Zero-point isotope shift between ²⁰²Hg⁷⁹Br and ²⁰²Hg⁸¹Br

The ²Σ⁺ state of ²⁰²Hg⁷⁹Br, not rotating and with electron spin ignored, is modelled in cm⁻¹ on the whole line by

H = −1.57152 d²/dx² + V, V = 4961y² + 1250y³ + 110y⁴ − 1100y⁵, y = 1 − e⁻ˣ < 1.

Here x = 2.3(r − 2.552) for a bond length r in Å, and the reduced mass 56.7455 u gives the kinetic coefficient K = 1.57152. V was fitted to CCSD(T)/def2-TZVPP energies from 2.40 to 2.98 Å (rms error 2 cm⁻¹ about its unrounded minimum) and made to keep a single well outside that range; the rounded numbers define H.

For ²⁰²Hg⁸¹Br (reduced mass 57.7712 u) V is the same and K = 1.54362. With E(K) the lowest eigenvalue, bound Δ = E(1.57152) − E(1.54362), and the rms spread of r in ²⁰²Hg⁷⁹Br. All claims are about this model, not about experiment.

Bounds, including derived ones and any figure marked "at least", are rounded outwards (lower ones down, upper ones up). Percentages of Δ come from the printed bounds, and ⟨V⟩ is the printed upper bound less the kinetic energy.

Sturm's theorem gives V ≥ 4524.3(y + 0.00235)² − 0.269, a Morse curve, so at each K used below

E(K) ≥ 1.00235√(4524.3K) − K/4 − 0.269.

This is 83.85 for ²⁰²Hg⁷⁹Br and 83.11 for ²⁰²Hg⁸¹Br. The state exp(−px − be⁻ˣ) has kinetic energy Kp/2. For ²⁰²Hg⁷⁹Br, p = 55.78 and b = 56.1 give 43.8297 and ⟨V⟩ ≈ 44.1515, so E ≤ 87.9812, with energy variance 5.610. For ²⁰²Hg⁸¹Br, p = 56.28 and b = 56.6 give 43.4375 and ⟨V⟩ ≈ 43.7620, so E ≤ 87.1995, with energy variance 5.466. From V ≥ 4590(y + 0.007)² − 3, the next levels are at least 250 and 247.8. Temple's inequality subtracts 5.610/162.02 and 5.466/160.60, leaving the lower bounds 87.9465 and 87.1653.

Subtracting gives −3.4 ≤ Δ ≤ 4.9 with the Morse bound, which does not even fix the sign. But H is linear in K, so E(K) is concave, and the slope Δ/0.0279 lies between those of chords reaching a distance h further out on either side, to fictitious masses. Errors in E are then multiplied by 0.0279/h, while curvature costs more as h grows. With h = 0.8, the Morse formula gives E(2.37152) ≥ 102.96 and E(0.74362) ≥ 57.68, so

(102.96 − 87.9812)/0.8 ≤ Δ/0.0279 ≤ (87.1995 − 57.68)/0.8, or 0.52 ≤ Δ ≤ 1.03.

The table repeats this with three grades of bound on E, each also calculated at the fictitious masses. The last multiplies the trial state by a sextic in y (6 ms per mass), which gives [87.9706665, 87.9706689] and [87.1890671, 87.1890694] for the two real ones.

Δ from | Morse | Temple | Temple, 7 functions
subtraction | [−3.4, 4.9] | [0.747, 0.816] | [0.7815971, 0.7816018]
h = 0.8 | [0.52, 1.03] | [0.69, 0.93] | [0.69, 0.93]
h = 0.2 | [0.1, 1.4] | [0.749, 0.817] | [0.754, 0.813]
h = 0.06 | [−1.2, 2.7] | [0.754, 0.809] | [0.770, 0.793]
h = 0.02 | [−6, 7] | [0.72, 0.84] | [0.775, 0.788]
h = 0.003 | [−38, 39] | [0.45, 1.11] | [0.7776, 0.7856]

With the Morse bound, chords at h = 0.8 narrow the width from 1060% of Δ to 65%. With Temple's, chords at h = 0.06 narrow the width from 8.8% of Δ to 7.0%. With 7 functions, subtraction (0.00060% of Δ) beats the best chords (1.0%, at h = 0.003). The table's best ends give 0.7815971 ≤ Δ ≤ 0.7816018 cm⁻¹. The harmonic rule √4961·(√1.57152 − √1.54362) = 0.78730 is too high by at least 0.0056; less the Morse term 0.0279/4 it is 0.78033, too low by at least 0.0012.

The slope dE/dK is ⟨−d²/dx²⟩. Chords to K = 1.57152 ± 0.002, with 11 functions, put it between 27.8796 and 27.8975, so Heisenberg's inequality gives Var x ≥ 1/(4·27.8975). In the other direction, the sum rule Σₙ(Eₙ − E₀)|x₀ₙ|² = 1.57152 gives Var x ≤ 1.57152/(E₁ − E₀). From V ≥ 4660(y + 0.011)² − 7, E₂ ≥ 415, and Lehmann's method with 10 functions proves E₁ − E₀ ≥ 174.377. Dividing by the scale 2.3 Å⁻¹, the rms spread of r in ²⁰²Hg⁷⁹Br lies in [4.115, 4.128] pm. A grid solution has 4.122 pm, with 0.54% of the sum rule beyond n = 1 (both uncertified). The harmonic value 4.1015 pm is too low by at least 0.013 pm.

Gaps and ratios use the printed bounds unless stated. Intermediate decimals and uncertified values are each rounded from full precision, but the Morse term is subtracted from the harmonic rule as printed.